Relaxation rate of a facilitated spin chain with additive rates

In equilibrium the sites of an infinite chain independently hold 0 or 1, with probabilities 1/5 and 4/5. Site i is redrawn at a rate equal to the number of the sets {i + 2}, {i − 2, i + 1} and {i − 1, i + 1} that hold only 1's. Bound the generator's gap Δ.

All bounds are rounded outwards (lower ones down, upper ones up). The percentage width comes from the printed bounds, as does the percentage after “at least”, which is rounded down.

Minus the generator is H = Σhᵢ, where hᵢ = g(1 − average over site i), and the rate g depends on the context, which is written with a dot for that site. A site with 11 on its right is always mobile, so that string can spread to free any site, and only constants are invariant.

On 2 free sites (in parentheses) between fixed ones, the slowest blocks of H are
00(00,01)01 (and 3 more with this spectrum): [[4,−4], [−1,1]]/5, eigenvalues 0, 1
00(00,01,10,11)10 (and 2 more with this spectrum): [[4,0,−4,0], [0,4,0,−4], [−1,0,5,−4], [0,−1,−1,2]]/5, characteristic polynomial x(x − 1)(5x² − 10x + 4), eigenvalues 0, (5 − √5)/5, 1, (5 + √5)/5
00(00,01,10,11)11: [[8,−4,−4,0], [−1,5,0,−4], [−1,0,9,−8], [0,−1,−2,3]]/5, characteristic polynomial x(x − 1)(5x² − 20x + 19), eigenvalues 0, 1, (10 − √5)/5, (10 + √5)/5
10(00,01,10,11)10: [[4,0,−4,0], [0,8,0,−8], [−1,0,5,−4], [0,−2,−1,3]]/5, characteristic polynomial x(25x³ − 100x² + 119x − 40), eigenvalues 0, 0.571, 1.34, 2.09
11(00,01,10,11)01: [[4,−4,0,0], [−1,9,0,−8], [0,0,4,−4], [0,−2,−1,3]]/5, characteristic polynomial x(x − 1)(5x² − 15x + 8), eigenvalues 0, (15 − √65)/10, 1, (15 + √65)/10

On 3 free sites, the slowest blocks of H are
00(000,001,010,011,100,101,110,111)01: [[4,−4,0,0,0,0,0,0], [−1,5,0,0,0,−4,0,0], [0,0,4,−4,0,0,0,0], [0,0,−1,5,0,0,0,−4], [0,0,0,0,4,−4,0,0], [0,−1,0,0,−1,6,0,−4], [0,0,0,0,0,0,4,−4], [0,0,0,−1,0,−1,−1,3]]/5, characteristic polynomial x(x − 1)(5x² − 10x + 4)(125x⁴ − 500x³ + 675x² − 360x + 64), eigenvalues 0, 0.376, (5 − √5)/5, 0.641, 1, …
10(000,001,010,011,100,101,110,111)01: [[4,−4,0,0,0,0,0,0], [−1,5,0,0,0,−4,0,0], [0,0,8,−4,0,0,−4,0], [0,0,−1,9,0,0,0,−8], [0,0,0,0,4,−4,0,0], [0,−1,0,0,−1,6,0,−4], [0,0,−1,0,0,0,5,−4], [0,0,0,−2,0,−1,−1,4]]/5, characteristic polynomial x(x − 1)(625x⁶ − 5000x⁵ + 15725x⁴ − 24710x³ + 20240x² − 8080x + 1216), eigenvalues 0, 0.386, 0.629, 1, 1.18, …

A short certificate, checked exactly, is M = 0.48{h₁,h₂} + 0.25{h₂,h₃} + 0.27{h₃,h₄} + 0.8{h₁,h₃} + 0.2{h₂,h₄} + {h₁,h₄} + ΣᵢΣ_P aᵢ(P) g(P) Pᵢ ≥ 0, where h = Σg(P) P, with one projector P for each context:
context | g | a₁, a₂, a₃, a₄ | g − Σa
00·01 | 1 | 0.12, 0.15, 0.22, 0.08 | 0.43
00·11 | 1 | 0.8, 0.2, −0.15, −0.28 | 0.43
01·01 | 1 | 0.8, −0.2, 0.2, −0.23 | 0.43
01·10 | 1 | 0.01, 0.35, 0.33, −0.12 | 0.43
01·11 | 2 | 0.2, 0.2, 1, 0.17 | 0.43
10·01 | 1 | 0.12, 0.22, 0.12, 0.11 | 0.43
10·10 | 1 | 0.4, −0.3, 0.8, −0.33 | 0.43
10·11 | 2 | 0.6, 0, 1.2, −0.23 | 0.43
11·01 | 1 | 0.1, 0, 0.2, 0.27 | 0.43
11·10 | 2 | 0.1, 0.4, 0.6, 0.47 | 0.43
11·11 | 3 | 0.8, 0.4, 1.2, 0.17 | 0.43
The anticommutators have total weight 1 at each distance up to 3, as in H², and farther terms commute and have products ≥ 0. So the translates of M add up to at most H² − 0.43H, and Δ ≥ 0.43.

Upper bounds. A test function Σₓe^(ikx)uₓ gives Δ ≤ f/S, its Dirichlet form over its variance, per site. Below, [w] is 1 where the string w occurs and 0 elsewhere. For u = [000000] at k = 0, f sums probability × rate × |change|² over one direction of each move that contributes: 00000(1→0)01 16/390625 × 1/5 × 4; 00000(1→0)11 64/390625 × 1/5 × 1; 10000(1→0)01 64/390625 × 1/5 × 1. S is the Fourier sum of the covariances at all distances, and both come from unrounded values. The best few distinct bounds from each length of string, with k the best multiple of π/2 or π/3 for each u:
u | mean | covariance at distance 0, 1, … | k | S | f | Δ ≤
[0] | 1/5 | 4/25 | 0 | 4/25 | 208/625 | 52/25
[00] | 1/25 | 24/625, 4/625 | 0 | 32/625 | 256/3125 | 8/5
[10] | 4/25 | 84/625, −16/625 | π | 116/625 | 1104/3125 | 276/145
[000] | 1/125 | 124/15625, 24/15625, 4/15625 | 0 | 36/3125 | 192/15625 | 16/15
[100] | 4/125 | 484/15625, −16/15625, −16/15625 | π/2 | 516/15625 | 192/3125 | 80/43
[0000] | 1/625 | 0.00160, 0.000317, 24/390625, 4/390625 | 0 | 928/390625 | 192/78125 | 30/29
[00000] | 1/3125 | 0.000320, 0.0000639, 0.0000127, 2.46×10⁻⁶, … | 0 | 0.000479 | 0.000492 | 1.03
[000000] | 1/15625 | 0.0000640, 0.0000128, 2.56×10⁻⁶, 5.08×10⁻⁷, … | 0 | 23424/244140625 | 192/1953125 | 125/122
Optimizing u on 2, 3, 7, 9 sites (2, 4, 64, 256 parameters, 0.4 s) gives Δ ≤ 1.49, 0.969, 0.730, 0.697 at k = 0.

Lower bounds. Let εₘ be the least nonzero level of m consecutive terms with the worst fixed boundary. Terms more than 2 apart commute, so their products are ≥ 0, and ‖h‖ ≤ 3. Squaring the block and adding its translates, as Knabe did, then gives Δ ≥ (mεₘ − 2² × 3)/(m − 2), which no length below makes positive. More flexibly, a semidefinite program makes Σᵢⱼhᵢhⱼ/(m − |i − j|) − γΣhᵢ/m + Y⊗1 − 1⊗Y ≥ 0 on the block, where Y acts on the excited states of m − 1 terms, within each class of strings that they connect. Over all translates Y cancels and only distant products are missing, so H² ≥ γH and Δ ≥ γ.
m | largest matrix | εₘ ≥ | that boundary | unknowns in Y | γ | seconds
3 | 8 | 0.3756 | 00…01 | 71 | 0.0940 | 0.09
4 | 16 | 0.3133 | 00…01 | 363 | 0.578 | 0.2
5 | 32 | 0.4212 | 00…01 | 1579 | 0.592 | 1
6 | 64 | 0.4066 | 00…01 | 6571 | 0.607 | 53
7 | 128 | 0.4242 | 00…00 | – | not run | 0.2
8 | 256 | 0.4242 | 00…00 | – | not run | 0.5

What mattered at m = 5. Each version of that inequality is limited by a worst block state (uncertified), whose products at distance 0, 1, … add up to about the best γ, in units of its energy. With Y = 0 it has 32, 18, 50, ≈0, ≈0% of its energy on successive terms, whereas Y forces equal shares.
version | % of its energy in the leading contexts | products by distance | γ
Y = 0 | 01·10: 48, 00·11: 31, 00·01: 19, 11·10: 2, the rest: <1 | 1.020, −0.298, −0.579, ≈0, ≈0 | 0.143
no products beyond distance 2 | 00·01: 61, 01·10: 29, 10·01: 4, 00·11: 3, the rest: 3 | 1.024, −0.303, −0.398 | 0.322
full | 00·01: 75, 01·10: 14, 00·11: 8, 01·11: 2, the rest: 1 | 1.024, −0.151, −0.449, 0.164, 0.005 | 0.592

So 0.607 ≤ Δ ≤ 0.697, a width of 13% of the upper bound. The level ε₈ ≤ 0.4243, with 24, 25, 51, ≈0, ≈0, ≈0, ≈0, ≈0% of its energy on successive terms, lies at least 30% below Δ: the ends put it inside the bulk gap.